Bounding an observable with 2-RDM conditions: 8 electrons in 7 orbitals of formic anhydride with its C4–O5 bond stretched to 1.65 Å

Formic anhydride (C₂H₂O₃, SMILES O=COC=O, with its heavy atoms numbered from the left), with its C4–O5 bond stretched from 1.18 to 1.65 Å. It lies in the xy plane. Bond lengths in Å: O3–C4 1.36. We keep 8 electrons in 7 localized RHF/6-31G orbitals, and freeze the other 30. Filled in the mean field: 1 = σ(O3–C4), 2 = σ(C4–O5), 3 = πz(C4–O5), 4 = p(O5). Empty: 5 = πz*(C4–O5), 6 = σ*(C4–O5), 7 = σ*(O3–C4).

H = Σ h_pq E_pq + ½ Σ (pq|rs)(E_pq E_rs − δ_qr E_ps), where E_pq = a_p†a_q + b_p†b_q, and a and b annihilate up and down electrons. Our bounds are for this finite model, defined by these rounded integrals, with h_pq = h_qp, (pq|rs) = (qp|rs) = (rs|pq) and all others zero. Repulsion integrals under 12 were replaced by their mean field. All energies are in millihartree.
h11 = −3709, h22 = −4044, h33 = −3778, h44 = −3888, h55 = −3129, h66 = −3695, h77 = −2682, h12 = −85, h14 = 11, h16 = −119, h17 = 193, h24 = 2, h26 = 347, h27 = 56, h35 = 273, h47 = 92, h67 = 78
(11|11) = 830, (11|22) = 378, (11|33) = 260, (11|44) = 238, (11|55) = 468, (11|66) = 341, (11|77) = 698, (22|22) = 647, (22|33) = 494, (22|44) = 498, (22|55) = 482, (22|66) = 601, (22|77) = 434, (33|33) = 641, (33|44) = 628, (33|55) = 378, (33|66) = 574, (33|77) = 291, (44|44) = 757, (44|55) = 346, (44|66) = 604, (44|77) = 271, (55|55) = 531, (55|66) = 445, (55|77) = 501, (66|66) = 662, (66|77) = 388, (77|77) = 666
(12|12) = 12, (15|15) = 18, (16|16) = 13, (17|17) = 176, (23|23) = 31, (24|24) = 24, (25|25) = 37, (26|26) = 179, (27|27) = 28, (34|34) = 32, (35|35) = 93, (36|36) = 27, (46|46) = 29, (47|47) = 12, (56|56) = 28, (57|57) = 32, (67|67) = 22
(11|12) = 17, (11|14) = 14, (11|16) = −33, (11|17) = 102, (11|26) = 98, (11|27) = −40, (11|35) = 76, (11|47) = 35, (11|67) = −35, (22|16) = 25, (22|17) = −84, (22|26) = 24, (22|27) = 12, (22|67) = 12, (33|16) = 28, (33|17) = −39, (33|26) = −131, (33|35) = −134, (33|47) = −43, (44|12) = −14, (44|16) = 32, (44|17) = −32, (44|26) = −170, (44|35) = −144, (44|47) = −62, (55|17) = −66, (55|26) = 83, (55|35) = 57, (66|16) = 30, (66|17) = −63, (66|26) = −85, (66|35) = −73, (66|47) = −30, (66|67) = 12, (77|12) = 13, (77|16) = −23, (77|17) = 26, (77|26) = 113, (77|27) = −20, (77|35) = 79, (77|47) = 31, (77|67) = −14
(12|17) = −13, (12|26) = 18, (12|27) = −15, (12|67) = −12, (14|17) = 13, (15|25) = 12, (15|57) = −16, (16|17) = −21, (16|26) = −12, (17|26) = −34, (17|35) = −16, (17|67) = −20, (23|25) = 16, (23|36) = −14, (23|56) = 24, (24|46) = −21, (25|36) = 15, (25|56) = 25, (25|57) = −14, (26|35) = 104, (26|47) = 34, (27|67) = 22, (34|45) = −13, (35|47) = 27

We want two-sided bounds on A = E61, the one-electron density matrix element between σ(O3–C4) and σ*(C4–O5), in the lowest singlet. Which conditions matter for it? The variational 2-RDM (two-electron reduced density matrix) lower bound, or bootstrap, is a semidefinite program. Its unknowns are the one- and two-body moments (expectation values), and it minimizes ⟨H⟩ under conditions that the true state meets. The moments that it finds, the minimizer, need not be those of any state. They can be taken real, and averaged over spin rotations and the changes of orbitals' signs that leave H unchanged. We start with the sum rules ⟨N⟩ = 8, ⟨E_pq N⟩ = 8⟨E_pq⟩ and ⟨S²⟩ = 0, and with ⟨O†O⟩ ≥ 0 for every O that removes two electrons (the P condition), adds two (Q) or moves one (G). To bound A, we minimize ⟨A⟩ or ⟨−A⟩ instead, with the ceiling ⟨H⟩ ≤ −18287.30, which is just above the energy of multireference CISD (up to two electrons moved from 2222000, 2212100 or 2112110). We build several such CI states with the help of the exact eigenvector, and pick one with a small error. At each step we try further conditions, going on to larger ones, up to a limit, if none gains much. We shortlist them by their results, and from that list keep the cheapest that narrows the range at least nine tenths as much as the best. Tables also give the gain in the energy bound.

For orbital 1, say, α1 = a1†a1, β1 = b1†b1, α1′ = 1 − α1, n1 = E11, m1 = 2 − n1, S1 is its spin, and z1, s1 and d1 project on zero, single and double occupation. A configuration lists the number of electrons in each orbital. We compare with a trial state, here the lowest singlet eigenvector, at −18288.597. Its main configurations, with their weights rounded down, are 2222000 78.4%, 2212100 9.3%, 2112110 5.2%, 2202200 2.8%, 2122010 1.1%, 2022020 1.0%. Numbers are computed in floating point unless they are called proved. Proved bounds are rounded outwards. Unproved energies and gains can be off by 1 in their last digit, as we round them so that they add up. Working uses the printed numbers, an expectation value given without working uses the unrounded moments, and a 0 may be a small number rounded.

The trial state has ⟨A⟩ = 0.0282. Adding λA to H, made Hermitian, would change its energy by λ⟨A⟩ − ½χλ² to second order, with χ = 0.934 per hartree. So actual states with a small extra energy g can shift ⟨A⟩ by about √(2χg). P, Q and G bound the energy by −18301.757, which is g = 14.457 below the ceiling, and that suggests a range of ±0.1643. Diagonalizing H + λA for all λ shows that actual singlet states within that g shift it by −0.1647 and +0.1626 at most.

Step 1. The range is −0.1364 to 0.1925, a width of 0.3289. We always look at the end that is further from the trial state's value. Here that is the lower end, the minimizer of ⟨A⟩. We show a few of the moments, rounded, in units of 10⁻⁴. We mostly pick ones that differ a lot from the trial state's, or that A or a test below depends on.
moment | meaning | trial state | minimizer
d7 | σ*(O3–C4) doubly occupied | 59 | 88
m1n6 | holes in σ(O3–C4) times electrons in σ*(C4–O5) | 43 | 359
S2·S7 | spin correlation of σ(C4–O5) and σ*(O3–C4) | 1 | 22
S4·S5 | spin correlation of p(O5) and πz*(C4–O5) | 0 | −66
E61 | an electron from σ(O3–C4) to σ*(C4–O5) | 282 | −1364
E62² | a pair from σ(C4–O5) to σ*(C4–O5) | −2137 | −2481
E61E26 | electrons from σ(O3–C4) to σ*(C4–O5) and from σ*(C4–O5) to σ(C4–O5) | −166 | 271
Against the trial state, the minimizer changes the terms of H that move no electrons by +13.12. Among the others, it saves most on moving a pair from σ(C4–O5) to σ*(C4–O5) (−6.15), then a pair from σ(O3–C4) to σ*(O3–C4) (−4.28), then two electrons from σ(C4–O5) and p(O5) to σ*(C4–O5) and σ*(O3–C4) (−2.34).
With K = n5 + n6 + n7 electrons excited, ⟨K(K − 1)⟩/⟨K⟩ would be 1 for double excitations alone. It is 0.78 in the trial state and 1.14 in the minimizer, whose excitations come in larger bunches.

In the first two steps we search separately for broken equations ⟨[H, E_pq]⟩ = 0, and may reserve a numbered test for one of them, even if other kinds of test promise more. To find the other numbered tests, we scan thousands of simple inequalities at the minimizer, and pick a few that it breaks, favouring short ones with a large estimated gain.

(1) An eigenstate's energy doesn't change to first order when σ(O3–C4) is rotated into σ*(C4–O5), so ⟨[H, E61]⟩ = 0. We write out the commutator's largest terms, with the moments as plain numbers, and add the others last.
⟨[H, E61]⟩ = ⟨1134 E61 − 149 E61E53 − 56 m3 + 60 E62 − 183 E61E62 − 149 E61E35 − 183 E61E26 + …⟩ = 1134(−0.1364) − 149(−0.1023) − 56(0.2124) + 60(−0.1888) − 183(0.0424) − 149(−0.052) − 183(0.0271) + 5.14 ≈ −162.49, which is impossible.

(2) The spin of σ(C4–O5) can couple to σ*(O3–C4) only while that holds one electron, and S2·S7 is −¾ in a singlet and ¼ in a triplet. So S2·S7 ≤ ¼ s7.
⟨¼ s7 − S2·S7⟩ = ¼(19) − 22 = −17.25, which is impossible. The trial state gives 8.8.

(3) An odd number of electrons in p(O5) leaves a net spin. With Y = m4 − 1 and T = S4 + 2 S7, Y + 2Tz is odd, so its square is at least 1, and averaging over rotations gives 3Y² + 4T² ≥ 3.
⟨Y²⟩ = ⟨1 − m4 + 2 z4⟩ = 10000 − 153 + 2(25) = 9897
⟨T²⟩ = ⟨¾ s4 + 3 s7 + 4 S4·S7⟩ = ¾(103) + 3(19) + 4(−23) ≈ 42
⟨3Y² + 4T² − 3⟩ = 3(9897) + 4(42) − 30000 = −141, which is impossible. The trial state gives 150.

Erdahl's T1 condition is ⟨O†O + OO†⟩ ≥ 0 for any sum O of products of three annihilators. The three-body terms cancel. T2 is like T1, but for products of a creator followed by two annihilators. T2′ extends T2 by letting each of its two squares add its own single annihilators, on any of the same orbitals, to O. Braces limit O to some orbitals. Three sets in braces give the orbitals for each of O's three factors. Doublet or quartet limits O to that spin. We can ask that a few orbitals have a positive reduced density matrix, with only the electron numbers and spins that the other orbitals can complete. Its higher moments are new unknowns, shared with any other condition on those orbitals. The Brillouin conditions are ⟨[H, E_pq]⟩ = 0, which holds in any eigenstate.
A condition's cost is its number of Lagrange multipliers: one for an equation or inequality, and r(r + 1)/2 for each spin block with r rows, which makes 3724 for P, Q and G.
To search for good orbitals for a type of condition, we estimate the gains of many choices for the end that we look at, solve with up to three of the most promising, and list the best for that end. Other candidates may just take the orbitals of a numbered test. In all we solve with 15 conditions, and list 9.
condition | cost | energy gain | least ⟨A⟩ | greatest ⟨A⟩ | width
(3) alone | 1 | 0.037 | −0.1359 | 0.1924 | 0.3283
(1) alone | 1 | 0.000 | −0.0250 | 0.0801 | 0.1051
density matrix of {2,7} | 15 | 0.061 | −0.1359 | 0.1924 | 0.3283
Brillouin conditions | 21 | 0.000 | −0.0159 | 0.0678 | 0.0837
(3) for every choice of orbitals | 42 | 0.040 | −0.1359 | 0.1924 | 0.3283
(2) for every choice of orbitals | 42 | 0.083 | −0.1357 | 0.1923 | 0.3280
T1 on {7}{1,6}{1,4,5,6} | 93 | 0.776 | −0.1304 | 0.1894 | 0.3198
T2′ on {1,2,6}†{3,5}{3,5} | 259 | 0.752 | −0.1322 | 0.1885 | 0.3207
quartet T2 on {2,3,5,6} | 300 | 1.959 | −0.1259 | 0.1839 | 0.3098
The Brillouin conditions close 0% of the energy gap, but 75% of the range. We keep (1) alone.

Step 2. We look at the lower end, the minimizer of ⟨A⟩. The unit is now 10⁻³.
moment | meaning | trial state | minimizer
m1n5 | holes in σ(O3–C4) times electrons in πz*(C4–O5) | 5 | 39
S3·S5 | spin correlation of πz(C4–O5) and πz*(C4–O5) | −105 | −68
E61 | an electron from σ(O3–C4) to σ*(C4–O5) | 28 | −25
E62² | a pair from σ(C4–O5) to σ*(C4–O5) | −214 | −275
E61E53 | electrons from σ(O3–C4) to σ*(C4–O5) and from πz(C4–O5) to πz*(C4–O5) | 36 | −162
⟨K(K − 1)⟩/⟨K⟩ is 1.38, against 0.78 in the trial state.

(4) An eigenstate's energy doesn't change to first order when σ(O3–C4) is rotated into σ(C4–O5), so ⟨[H, E21]⟩ = 0.
⟨[H, E21]⟩ = ⟨104 E61E53 − 96 m2 + 166 E61E26 + 12 E62² + 415 E21 + 96 m1 + 28 E62m3 + …⟩ = 104(−0.1616) − 96(0.0942) + 166(0.0231) + 12(−0.2749) + 415(−0.0067) + 96(0.024) + 28(−0.0697) + 7.86 ≈ −19.88, which is impossible.

(5) An odd number of electrons in σ(O3–C4), πz*(C4–O5) and σ*(O3–C4) leaves a net spin. With Y = m1 − n5 − n7 + 1 and T = S1 − S5 + S7, Y + 2Tz is odd, so 3Y² + 4T² ≥ 3.
⟨Y²⟩ = ⟨1 + 3 m1 − n5 − n7 + 2 z1 + 2 d5 + 2 d7 − 2 m1n5 − 2 m1n7 + 2 n5n7⟩ = 1000 + 3(24) − 173 − 25 + 2(11) + 2(32) + 2(11) − 2(39) − 2(45) + 2(19) = 852
⟨T²⟩ = ⟨¾ s1 + ¾ s5 + ¾ s7 − 2 S1·S5 + 2 S1·S7 − 2 S5·S7⟩ = ¾(1) + ¾(109) + ¾(2) − 2(0) + 2(0) − 2(3) = 78
⟨3Y² + 4T² − 3⟩ = 3(852) + 4(78) − 3000 = −132, which is impossible. The trial state gives 21.2.

We solve with 12 conditions, and list 7.
condition | cost | energy gain | least ⟨A⟩ | greatest ⟨A⟩ | width
(5) alone | 1 | 0.577 | −0.0234 | 0.0801 | 0.1035
(4) alone | 1 | 0.000 | −0.0198 | 0.0729 | 0.0927
Brillouin conditions | 21 | 0.000 | −0.0159 | 0.0678 | 0.0837
T2 on {2,6,7}†{2}{3,5} | 99 | 0.117 | −0.0236 | 0.0801 | 0.1037
(5) for every choice of orbitals | 105 | 0.615 | −0.0228 | 0.0797 | 0.1025
T1 on {1,2,5,7} | 220 | 0.929 | −0.0214 | 0.0793 | 0.1007
T1 on {1,2}{1,6,7}{5,6,7} | 370 | 1.208 | −0.0205 | 0.0779 | 0.0984
We keep the Brillouin conditions.

Step 3. We look at the lower end, the minimizer of ⟨A⟩.
moment | meaning | trial state | minimizer
d7 | σ*(O3–C4) doubly occupied | 6 | 12
S3·S5 | spin correlation of πz(C4–O5) and πz*(C4–O5) | −105 | −72
S5·S7 | spin correlation of πz*(C4–O5) and σ*(O3–C4) | 0 | 4
E61 | an electron from σ(O3–C4) to σ*(C4–O5) | 28 | −16
E62² | a pair from σ(C4–O5) to σ*(C4–O5) | −214 | −262
⟨K(K − 1)⟩/⟨K⟩ is 1.39, against 0.78 in the trial state.

(6) The spin of πz*(C4–O5) can couple to σ*(O3–C4) only while that holds one electron. So S5·S7 ≤ ¼ s7.
⟨¼ s7 − S5·S7⟩ = ¼(3) − 4 = −3.25, which is impossible. The trial state gives 1.

(7) W = 3 S6·S7 + 2 S4·S7 vanishes unless σ*(O3–C4) has an unpaired electron. If only orbital 6 has one too, W ≥ −9/4, and if only 4 has, W ≥ −3/2. If both have, W is 5/4 in the quartet and −5/4 ± ½√7 in the doublets. So, rounding down, W ≥ −(21/8) s7.
⟨(21/8) s7 + 3 S6·S7 + 2 S4·S7⟩ = (21/8)(3) + 3(−4) + 2(−3) ≈ −10.1, which is impossible. The trial state gives 5.

We solve with 34 conditions, and list 10. From a long list like this one we also drop some at random, but never the best of all for that end.
condition | cost | energy gain | least ⟨A⟩ | greatest ⟨A⟩ | width
(6) alone | 1 | 0.027 | −0.0155 | 0.0678 | 0.0833
density matrix of {5,7} | 15 | 0.027 | −0.0155 | 0.0678 | 0.0833
(7) for every choice of orbitals | 210 | 0.125 | −0.0151 | 0.0677 | 0.0828
T2′ on {1,2,6} | 606 | 0.119 | −0.0138 | 0.0668 | 0.0806
T1 on {1,2,5,6,7} | 875 | 1.756 | −0.0090 | 0.0647 | 0.0737
T2 on {1,2,6,7}†{1,6}{1,2,6,7} | 1386 | 0.591 | −0.0107 | 0.0654 | 0.0761
T1 on {1,7}{1,2,3,5,6}{2,3,5,6,7} | 1411 | 2.606 | −0.0071 | 0.0623 | 0.0694
density matrices of {1,2,3,6} and {1,2,6,7} | 1804 | 3.825 | −0.0030 | 0.0590 | 0.0620
T1 on {1,2,3,5,6,7} | 2695 | 5.390 | −0.0014 | 0.0593 | 0.0607
T2′ on {1,2,3,5,6}†{2,3,6}{3,5,6} | 3705 | 3.736 | −0.0092 | 0.0640 | 0.0732
We keep the density matrices of {1,2,3,6} and {1,2,6,7}.

Step 4. We look at the lower end, the minimizer of ⟨A⟩. The unit is now 10⁻⁴.
moment | meaning | trial state | minimizer
m3 | holes in πz(C4–O5) | 2185 | 1643
m1n5 | holes in σ(O3–C4) times electrons in πz*(C4–O5) | 45 | 377
S3·S5 | spin correlation of πz(C4–O5) and πz*(C4–O5) | −1048 | −775
E61 | an electron from σ(O3–C4) to σ*(C4–O5) | 282 | −30
E62² | a pair from σ(C4–O5) to σ*(C4–O5) | −2137 | −2524
⟨K(K − 1)⟩/⟨K⟩ is 1.13, against 0.78 in the trial state.

(8) This tests the spins and occupations of σ(O3–C4), πz*(C4–O5) and σ*(O3–C4) with the T1 operators u = a1a5b7 and v = a1b5a7, writing (u,v) for ⟨u†v + vu†⟩.
(u,u) = ⟨α1α5β7 + α1′α5′β7′⟩ = ⟨½ m1 − ¼ m1n5 − ¼ m1n7 + ¼ n5n7 + ⅓ S1·S5 − ⅓ S1·S7 − ⅓ S5·S7⟩ = ½(227) − ¼(377) − ¼(372) + ¼(179) + ⅓(−11) − ⅓(−5) − ⅓(29) ≈ −41, which is already impossible
(v,v) = ⟨α1β5α7 + α1′β5′α7′⟩ = ⟨½ m1 − ¼ m1n5 − ¼ m1n7 + ¼ n5n7 − ⅓ S1·S5 + ⅓ S1·S7 − ⅓ S5·S7⟩ = ½(227) − ¼(377) − ¼(372) + ¼(179) − ⅓(−11) + ⅓(−5) − ⅓(29) ≈ −37, which is already impossible
(u,v) = ⟨−a5†b7†b5a7⟩ = ⟨⅔ S5·S7⟩ = ⅔(29) ≈ 19.3
For O = u − v, (O,O) = −41 + (−37) − 2(19.3) ≈ −117, which is impossible. The trial state gives 22.1.

(9) An odd number of electrons in σ(O3–C4), πz*(C4–O5) and σ*(O3–C4) leaves a net spin. With Y = m1 − n5 − n7 + 1 and T = S1 + S5 − S7, Y + 2Tz is odd, so 3Y² + 4T² ≥ 3.
⟨Y²⟩ = ⟨1 + 3 m1 − n5 − n7 + 2 z1 + 2 d5 + 2 d7 − 2 m1n5 − 2 m1n7 + 2 n5n7⟩ = 10000 + 3(227) − 1716 − 214 + 2(89) + 2(277) + 2(86) − 2(377) − 2(372) + 2(179) = 8515
⟨T²⟩ = ⟨¾ s1 + ¾ s5 + ¾ s7 + 2 S1·S5 − 2 S1·S7 − 2 S5·S7⟩ = ¾(49) + ¾(1162) + ¾(43) + 2(−11) − 2(−5) − 2(29) = 870.5
⟨3Y² + 4T² − 3⟩ = 3(8515) + 4(870.5) − 30000 = −973, which is impossible. The trial state gives 311.

Three-positivity is ⟨O†O⟩ ≥ 0 for every O with terms of degree one and three, with the three-body moments as new unknowns.
We solve with 30 conditions, and list 10.
condition | cost | energy gain | least ⟨A⟩ | greatest ⟨A⟩ | width
T1 on {1}{5}{7} | 4 | 0.528 | −0.0011 | 0.0590 | 0.0601
T1 on {1,5,7} | 37 | 0.551 | −0.0011 | 0.0590 | 0.0601
density matrix of {1,5,7} | 105 | 1.197 | 0.0010 | 0.0589 | 0.0579
doublet T1 on {3,5}{2,3,5,7}{1,2,3,6,7} | 903 | 2.178 | 0.0020 | 0.0563 | 0.0543
T1 on {1,2,3,5,6,7} | 2695 | 3.180 | 0.0036 | 0.0549 | 0.0513
three-positivity on {2,3,5,6} | 5732 | 2.654 | 0.0023 | 0.0564 | 0.0541
T2 on {1,2,3,5,6}†{3,5,6}{1,2,5,6} | 6085 | 2.426 | 0.0023 | 0.0560 | 0.0537
all of T1 | 6958 | 4.643 | 0.0071 | 0.0524 | 0.0453
T2′ on {1,2,3,5,6} | 10455 | 2.651 | 0.0029 | 0.0554 | 0.0525
quartet T2 | 10878 | 4.483 | 0.0067 | 0.0525 | 0.0458
We keep all of T1.

In one more step we solve with 19 conditions, but the one that we would keep narrows the range by only 4%. We stop without it.

For comparison, we add whole conditions to P, Q and G in place of ours.
condition | cost | energy gap | width | width with the Brillouin conditions too
all of T1 | 6958 | 5.229 | 0.2204 | 0.0493
all of T2′ | 74781 | 1.318 | 0.1395 | 0.0276

For the conditions that we kept, the Lagrange multipliers write A and −A as constants plus terms with nonnegative expectation values (sum-of-squares certificates, too long to print). Rounding them and the trial state, checking in exact arithmetic and rounding the result outwards proves 0.0070 ≤ ⟨A⟩ ≤ 0.0524.